Handy–Bessis bounds for a planar rotor in the potential −3 sin φ + 5 cos 3φ − sin 3φ

A planar rotor has H = n² + V in units of its rotational constant, with V = −3 sin φ + 5 cos 3φ − sin 3φ and n = −i d/dφ on functions of period 2π. V has a local minimum of −7.62 at φ ≈ 1.02; a local minimum of −5.39 at φ ≈ 3.01; a local minimum of −2.43 at φ ≈ −1.08; a local maximum of 2.43 at φ ≈ 2.06; a local maximum of 5.39 at φ ≈ −0.131; a local maximum of 7.62 at φ ≈ −2.13. Bound the lowest level, E₀.

Bounds, including derived ones, are rounded outwards (lower ones down, upper ones up). Widths come from the printed numbers.

The lowest state has no node, so cₜ = ∫ψ cos tφ dφ and sₜ = ∫ψ sin tφ dφ are the moments of a positive measure. For a test function h, (H − E)h = R with
  R = −h″ + (−3 sin φ + 5 cos 3φ − sin 3φ − E)h.
At E = E₀, ∫Rψ dφ = 0. Taking h = cos tφ and sin tφ gives
  2.5cₜ₊₃ + [t² − E]cₜ + 2.5cₜ₋₃ − 0.5sₜ₊₃ − 1.5sₜ₊₁ + 1.5sₜ₋₁ + 0.5sₜ₋₃ = 0
  0.5cₜ₊₃ + 1.5cₜ₊₁ − 1.5cₜ₋₁ − 0.5cₜ₋₃ + 2.5sₜ₊₃ + [t² − E]sₜ + 2.5sₜ₋₃ = 0
With c₀ = 1, in terms of E, c₁, s₁, c₂, s₂ and c₃,
  s₃ = −E − 3s₁ + 5c₃
  s₄ = (15 + 2c₁ − 2Ec₁ − 10s₁ + 10Es₁ − 5c₂ + 21s₂)/26
  c₄ = (3 − 10c₁ + 10Ec₁ − 2s₁ + 2Es₁ − 27c₂ + 25s₂)/26
  s₅ = (3E + 25c₁ + 36s₁ + 8c₂ − 2Ec₂ − 40s₂ + 10Es₂ − 30c₃)/26
  c₅ = (−15E − 21c₁ − 50s₁ − 40c₂ + 10Ec₂ − 8s₂ + 2Es₂ + 72c₃)/26

Their Toeplitz matrix must be positive. Where that fails, some h has R > 0, which the integral above forbids at E₀. At E = −5,
  h = 3.2 − cos φ − sin φ − cos 3φ
  h″ = cos φ + sin φ + 9 cos 3φ
  R = 15 − 6 cos φ − 15.6 sin φ − 3.5 cos 2φ + 3 sin 2φ + 2 cos 3φ − 3.2 sin 3φ − 3 cos 4φ − 0.5 sin 4φ − 2.5 cos 6φ + 0.5 sin 6φ
R is positive, with minimum 0.18 at φ ≈ 0.999. As h > 0 too, the local energy E + R/h exceeds E, and E₀ > −5 (Barta).
The table has the best bounds found as more moments are used, each with an exactly checked h. Diagonalization guides the search for E. The interval's width is relative to the first excitation energy, E₁ − E₀ ≈ 2.07.

moments up to | matrix size | E₀ | width | seconds
harmonic 4 | 5 | [−7.2, 4.8] | 5.8 | 0.04
harmonic 6 | 7 | [−4.7, 1.4] | 2.9 | 0.03
harmonic 8 | 9 | [−3.85, −2.8] | 0.51 | 0.05
harmonic 10 | 11 | [−3.44, −3.28] | 0.077 | 0.08
harmonic 12 | 13 | [−3.375, −3.356] | 0.0092 | 0.1
harmonic 14 | 15 | [−3.3665, −3.3649] | 7.7×10⁻⁴ | 0.1
harmonic 16 | 17 | [−3.365736, −3.365637] | 4.8×10⁻⁵ | 0.2
harmonic 20 | 21 | [−3.36568690, −3.36568663] | 1.3×10⁻⁷ | 0.4

Let E* be the lowest level for V = −1.5 sin φ + 5 cos 3φ − sin 3φ. With test functions h,
  R = −h″ + (−1.5 sin φ + 5 cos 3φ − sin 3φ − E)h
  2.5cₜ₊₃ + [t² − E]cₜ + 2.5cₜ₋₃ − 0.5sₜ₊₃ − 0.75sₜ₊₁ + 0.75sₜ₋₁ + 0.5sₜ₋₃ = 0
  0.5cₜ₊₃ + 0.75cₜ₊₁ − 0.75cₜ₋₁ − 0.5cₜ₋₃ + 2.5sₜ₊₃ + [t² − E]sₜ + 2.5sₜ₋₃ = 0
  s₃ = −E − 1.5s₁ + 5c₃
  s₄ = (15 + 4c₁ − 4Ec₁ − 20s₁ + 20Es₁ + 5c₂ + 45s₂)/52
  c₄ = (3 − 20c₁ + 20Ec₁ − 4s₁ + 4Es₁ − 51c₂ + 35s₂)/52
At E = −4,
  h = 2.5 − cos 3φ
  h″ = 9 cos 3φ
  R = 7.5 − 3.75 sin φ − 0.75 sin 2φ − 0.5 cos 3φ − 2.5 sin 3φ + 0.75 sin 4φ − 2.5 cos 6φ + 0.5 sin 6φ
R is positive, with minimum 0.66 at φ ≈ 0.972. Also h > 0, so E* > −4.
Moments up to harmonic 20 put E* in [−2.18845473, −2.18845435], and E* − E₀ in [1.17723190, 1.17723255].